A particle in a convex hexagon

The vertices are A(0, 0), B(6, 1), C(4, 6), D(3, 6), E(1, 3) and F(0, 1). Bound the lowest eigenvalue λ of the continuum −∇² with hard walls.

Bounds are rounded outwards (lower ones down, upper ones up), and mean energies are rounded up. Gaps and errors come from the printed bounds.

Each side has a linear function d that vanishes on it, and a point's distance from it is d/|∇d|.

side | function | length | value at (3, 3) | length/distance
AB | d₁ = 6y − x | √37 | 15 | 37/15
BC | d₂ = 32 − 5x − 2y | √29 | 11 | 29/11
CD | d₃ = 6 − y | 1 | 3 | 1/3
DE | d₄ = 3x + 3 − 2y | √13 | 6 | 13/6
EF | d₅ = 2x + 1 − y | √5 | 4 | 5/4
FA | d₆ = x | 1 | 3 | 1/3

The area is S = 21, the perimeter P = 19.310, and the last column adds up to Q = 9.1864. As d₁ + d₂ + 2d₄ = 38, the inradius is R ≤ 38/(√37 + √29 + 2√13) ≤ 2.035. With j = 2.4048255… the first zero of J₀, the classical inequalities for convex regions give:

name | inequality | bound
Hersch | λ ≥ (π/2R)² | 0.5958
Makai | λ ≥ (πP/4S)² | 0.5215
Faber–Krahn | λ ≥ πj²/S | 0.8651
Pólya–Szegő | λ ≤ j²Q/2S | 1.265
Pólya | λ ≤ (πP/2S)² | 2.087

Next, |∇ψ|² = (3/4)(∂yψ)² + (1/8)(2∂xψ − ∂yψ)² + (1/8)(2∂xψ + ∂yψ)². The longest chords in these directions are (11/2)×(0, 1) (between D and (3, 1/2)), (19/8)×(2, −1) (between B and (5/4, 27/8)) and (8/3)×(2, 1) (between A and (16/3, 8/3)). On a chord t×v, the squared derivative along v costs at least π²/t², so λ ≥ π²(3/121 + 8/361 + 9/512) ≥ 0.6369.

Barta's bound is the infimum of −∇²φ/φ for a positive φ. With φ = d₁ d₂^0.9 d₃^0.2 d₄^0.9 d₅^0.1 d₆^0.4 that ratio is

2.61/d₂² + 0.16/d₃² + 1.17/d₄² + 0.45/d₅² + 0.24/d₆² + 12.6/(d₁d₂) + 2.4/(d₁d₃) + 27/(d₁d₄) + 1.6/(d₁d₅) + 0.8/(d₁d₆) − 0.72/(d₂d₃) + 17.82/(d₂d₄) + 1.44/(d₂d₅) + 3.6/(d₂d₆) − 0.72/(d₃d₄) − 0.04/(d₃d₅) − 1.44/(d₄d₅) − 2.16/(d₄d₆) − 0.16/(d₅d₆).

Exact Bernstein coefficients on 22 triangles show it to be at least 0.743. At (2.9, 2.7), where d = (13.3, 12.1, 3.3, 6.3, 4.1, 2.9), it is 0.7449. This bound is below Faber–Krahn's.

Crouzeix–Raviart elements prove λ₂ ≥ 2.24, so Temple's bound is mean − variance/(2.24 − mean). The trial states are d₁d₂d₃d₄d₅d₆ times a polynomial. The mean energy and variance below belong to the polynomial that is best for Temple, and Rayleigh's upper bound has its own.

degree | terms | mean | variance | Temple | Rayleigh | gap/Rayleigh | time
0 | 1 | 1.703 | 2.58 | no bound | 1.703 | – | 9 ms
1 | 3 | 1.290 | 0.673 | 0.581 | 1.261 | 54% | 10 ms
2 | 6 | 1.294 | 0.4305 | 0.838 | 1.155 | 27% | 10 ms
4 | 15 | 1.309 | 0.411 | 0.867 | 1.091 | 21% | 20 ms
6 | 28 | 1.2997 | 0.4003 | 0.873 | 1.070 | 18% | 40 ms
8 | 45 | 1.282 | 0.380 | 0.885 | 1.0612 | 17% | 50 ms

Lehmann–Goerisch with 841 quintic finite-element functions gives 1.053586 ≤ λ ≤ 1.053587. Measured from the latter, Temple's error at degree 8 is about 22 times Rayleigh's. At E, with 172.9°, ψ grows as r^1.04, but these polynomials as r².